Ground-state bootstrap of a soft mode with three components

On the whole of ℝ³, with ħ = 1, H = ½(p_x² + p_y² + p_z²) + V and
  V = (x² + y² + z²) − 0.1(x² + y² + z²)² + 0.5(x²y² + x²z² + y²z²) + 0.1(x² + y² + z²)³.
Bound the ground energy E₀ on both sides.

Bounds, including derived ones, are rounded outwards (lower ones down, upper ones up). Widths, growth factors and percentages come from the printed numbers, and keep two significant digits.

Expanded, V = 0.1x⁶ + 0.3x⁴y² + 0.3x⁴z² + 0.3x²y⁴ + 0.6x²y²z² + 0.3x²z⁴ + 0.1y⁶ + 0.3y⁴z² + 0.3y²z⁴ + 0.1z⁶ − 0.1x⁴ + 0.3x²y² + 0.3x²z² − 0.1y⁴ + 0.3y²z² − 0.1z⁴ + x² + y² + z². The ground state is invariant under z → −z, y → −y, x → −x, (y, z) → (z, y) and (x, y) → (y, x). The partial derivatives of V are
  V_x = 0.6x⁵ + 1.2x³y² + 1.2x³z² + 0.6xy⁴ + 1.2xy²z² + 0.6xz⁴ − 0.4x³ + 0.6xy² + 0.6xz² + 2x
  V_y = 0.6x⁴y + 1.2x²y³ + 1.2x²yz² + 0.6y⁵ + 1.2y³z² + 0.6yz⁴ + 0.6x²y − 0.4y³ + 0.6yz² + 2y
  V_z = 0.6x⁴z + 1.2x²y²z + 1.2x²z³ + 0.6y⁴z + 1.2y²z³ + 0.6z⁵ + 0.6x²z + 0.6y²z − 0.4z³ + 2z
Stationarity, ⟨[H, O]⟩ = 0, gives
  O = xp_x: ⟨p_x²⟩ = 0.6⟨x⁶⟩ + 1.2⟨x⁴y²⟩ + 1.2⟨x⁴z²⟩ + 0.6⟨x²y⁴⟩ + 1.2⟨x²y²z²⟩ + 0.6⟨x²z⁴⟩ − 0.4⟨x⁴⟩ + 0.6⟨x²y²⟩ + 0.6⟨x²z²⟩ + 2⟨x²⟩
So E₀ = ⟨ε⟩, with ε = 0.4x⁶ + 1.2x⁴y² + 1.2x⁴z² + 1.2x²y⁴ + 2.4x²y²z² + 1.2x²z⁴ + 0.4y⁶ + 1.2y⁴z² + 1.2y²z⁴ + 0.4z⁶ − 0.3x⁴ + 0.9x²y² + 0.9x²z² − 0.3y⁴ + 0.9y²z² − 0.3z⁴ + 2x² + 2y² + 2z².

Every state has ⟨O†O⟩ ≥ 0, and the ground state also has ⟨O†[H, O]⟩ ≥ 0, as O cannot lower its energy. For O = ∂_x + W, with a polynomial W, these are ⟨P⟩ ≥ 0 and ⟨N⟩ ≥ 0, where
  P = xV_x + W² − W_x, N = ½V_xx − 2WV_x + 0.5|∇W|², and likewise in the other variables.

From below:
  O = ∂_x + 1.56x + 0.099x³ + 0.241xy² + 0.241xz²: P₁ = 0.609801x⁶ + 1.247718x⁴y² + 1.247718x⁴z² + 0.658081x²y⁴ + 1.316162x²y²z² + 0.658081x²z⁴ − 0.09112x⁴ + 1.35192x²y² + 1.35192x²z² + 4.1366x² − 0.241y² − 0.241z² − 1.56
  O = ∂_y + 1.56y + 0.241x²y + 0.099y³ + 0.241yz²: P₂ = 0.658081x⁴y² + 1.247718x²y⁴ + 1.316162x²y²z² + 0.609801y⁶ + 1.247718y⁴z² + 0.658081y²z⁴ + 1.35192x²y² − 0.09112y⁴ + 1.35192y²z² − 0.241x² + 4.1366y² − 0.241z² − 1.56
  O = ∂_z + 1.56z + 0.241x²z + 0.241y²z + 0.099z³: P₃ = 0.658081x⁴z² + 1.316162x²y²z² + 1.247718x²z⁴ + 0.658081y⁴z² + 1.247718y²z⁴ + 0.609801z⁶ + 1.35192x²z² + 1.35192y²z² − 0.09112z⁴ − 0.241x² − 0.241y² + 4.1366z² − 1.56
  ε − 0.5P₁ − 0.5P₂ − 0.5P₃ = 0.0950995x⁶ + 0.2471005x⁴y² + 0.2471005x⁴z² + 0.2471005x²y⁴ + 0.425757x²y²z² + 0.2471005x²z⁴ + 0.0950995y⁶ + 0.2471005y⁴z² + 0.2471005y²z⁴ + 0.0950995z⁶ − 0.25444x⁴ − 0.45192x²y² − 0.45192x²z² − 0.25444y⁴ − 0.45192y²z² − 0.25444z⁴ + 0.1727x² + 0.1727y² + 0.1727z² + 2.34
This equals 2.34 + Σ vᵀGv, where the positive pivots of G's Gaussian elimination show that it is a sum of squares:
  v = (xz², xy², x³, x), G = [0.0825005, 0.0708785, 0.08225025, −0.11296; 0.0708785, 0.0825005, 0.08225025, −0.11296; 0.08225025, 0.08225025, 0.0950995, −0.12722; −0.11296, −0.11296, −0.12722, 0.1727], pivots ≈ 0.083, 0.022, 0.0069, 9.7×10⁻⁴
  v = (yz², y³, x²y, y), G = [0.0825005, 0.08225025, 0.071, −0.11296; 0.08225025, 0.0950995, 0.0823, −0.12722; 0.071, 0.0823, 0.0826, −0.113; −0.11296, −0.12722, −0.113, 0.1727], pivots ≈ 0.083, 0.013, 0.011, 9.9×10⁻⁴
  v = (z³, y²z, x²z, z), G = [0.0950995, 0.0823, 0.0823, −0.12722; 0.0823, 0.0826, 0.071, −0.113; 0.0823, 0.071, 0.0826, −0.113; −0.12722, −0.113, −0.113, 0.1727], pivots ≈ 0.095, 0.011, 0.011, 0.0010
Hence E₀ ≥ 2.34.

From above:
  O = ∂_x + 2.1x: N₄ = −2.52x⁶ − 5.04x⁴y² − 5.04x⁴z² − 2.52x²y⁴ − 5.04x²y²z² − 2.52x²z⁴ + 3.18x⁴ − 0.72x²y² − 0.72x²z² + 0.3y⁴ + 0.6y²z² + 0.3z⁴ − 9x² + 0.3y² + 0.3z² + 3.205
  O = ∂_y + 2.1y: N₅ = −2.52x⁴y² − 5.04x²y⁴ − 5.04x²y²z² − 2.52y⁶ − 5.04y⁴z² − 2.52y²z⁴ + 0.3x⁴ − 0.72x²y² + 0.6x²z² + 3.18y⁴ − 0.72y²z² + 0.3z⁴ + 0.3x² − 9y² + 0.3z² + 3.205
  O = ∂_z + 2.1z: N₆ = −2.52x⁴z² − 5.04x²y²z² − 5.04x²z⁴ − 2.52y⁴z² − 5.04y²z⁴ − 2.52z⁶ + 0.3x⁴ + 0.6x²y² − 0.72x²z² + 0.3y⁴ − 0.72y²z² + 3.18z⁴ + 0.3x² + 0.3y² − 9z² + 3.205
  −ε − 0.3N₄ − 0.3N₅ − 0.3N₆ = 0.356x⁶ + 1.068x⁴y² + 1.068x⁴z² + 1.068x²y⁴ + 2.136x²y²z² + 1.068x²z⁴ + 0.356y⁶ + 1.068y⁴z² + 1.068y²z⁴ + 0.356z⁶ − 0.834x⁴ − 0.648x²y² − 0.648x²z² − 0.834y⁴ − 0.648y²z² − 0.834z⁴ + 0.52x² + 0.52y² + 0.52z² − 2.8845
This equals −2.8845 + Σ vᵀGv:
  v = (xz², xy², x³, x), G = [0.868, 0.268, 0.084, −0.124; 0.268, 0.868, 0.084, −0.124; 0.084, 0.084, 0.356, −0.417; −0.124, −0.124, −0.417, 0.52], pivots ≈ 0.87, 0.79, 0.34, 0.030
  v = (yz², y³, x²y, y), G = [0.868, 0.084, 0.4, −0.124; 0.084, 0.356, 0.1, −0.417; 0.4, 0.1, 0.9, −0.2; −0.124, −0.417, −0.2, 0.52], pivots ≈ 0.87, 0.35, 0.70, 0.024
  v = (z³, y²z, x²z, z), G = [0.356, 0.1, 0.1, −0.417; 0.1, 0.9, 0.4, −0.2; 0.1, 0.4, 0.9, −0.2; −0.417, −0.2, −0.2, 0.52], pivots ≈ 0.36, 0.87, 0.71, 0.021
Hence E₀ ≤ 2.8845.

Give weight 1 to x, y and z and weight 3 to each momentum. Both conditions, for all O up to a total weight, and stationarity, for products of two such O, form a semidefinite program in the moments. Its least and greatest ⟨H⟩ bound E₀, and its duals are checked exactly. The width between the bounds is relative to the zero-point energy, E₀ − min V ≈ 2.39.

constraints | free moments | lower | upper | width | seconds
⟨V⟩ with position moments only | 6 | −0.0001 | none | — | 0.04
weight 3, without ⟨O†[H, O]⟩ ≥ 0 | 6 | 2.341 | none | — | 0.06
weight 3 (23 operators) | 8 | 2.341 | 2.63 | 0.12 | 0.1
weight 4 (47 operators) | 16 | 2.3772 | 2.398 | 0.0087 | 0.2
weight 5 (86 operators) | 26 | 2.38663 | 2.38759 | 4.0×10⁻⁴ | 0.5
weight 6 (150 operators) | 40 | 2.3869151 | 2.386947 | 1.3×10⁻⁵ | 1
weight 7 (249 operators) | 61 | 2.38692316 | 2.38692321 | 2.1×10⁻⁸ | 2

Trial states give E₀ ≤ 2.398 (Hartree product) and E₀ ≤ 2.38692319 (24 oscillator states a variable). The bootstrap's upper bound passes the first at weight 5.

With constraints left out at weight 5, each bound's distance from the opposite end of the best interval, [2.38692316, 2.38692319], grows by the factor in brackets:

restriction | lower | upper
momenta appear in no product | 2.3836 (×11) | 2.58 (×290)
no O above weight 3 mixes variables | 2.369 (×61) | 2.52 (×200)
⟨O†O⟩ only without momenta | 1.97 (×1400) | 2.482 (×140)
⟨O†[H, O]⟩ ≥ 0 only to weight 4, stationarity kept | 2.38663 (×1.0) | 2.3927 (×8.7)
⟨O†O⟩ only to weight 4 | 2.3777 (×31) | 2.3969 (×15)

The same constraints bound other means. The further columns are uncertified.

mean of | certified at weight 5 | a loose optimum at weight 3, without ⟨O†[H, O]⟩ ≥ 0 | Hartree product state
x² | [0.27457, 0.27498] | 0.2813 | 0.27
x²y² | [0.07022, 0.07044] | 0.076 | 0.073
x⁴ | [0.21671, 0.21750] | 0.2423 | 0.21
p_x² | [0.91867, 0.91929] | 0.89 | 0.93

The loose optimum has ⟨x⁴⟩/⟨x²⟩² = 3.06, while the true ratio is in [2.866, 2.886]. O = x − 0.04x³ − 0.06xy² − 0.06xz² has zero mean, ⟨O[H, O]⟩ ≤ 0.4388 and ⟨O²⟩ ≥ 0.2417, so E₁ − E₀ ≤ 1.816 (diagonalization gives 1.814). A Gaussian with variances 0.27, 0.27 and 0.27 gives E₀ ≤ 2.4056, above the best upper bound by 0.78% of the zero-point energy.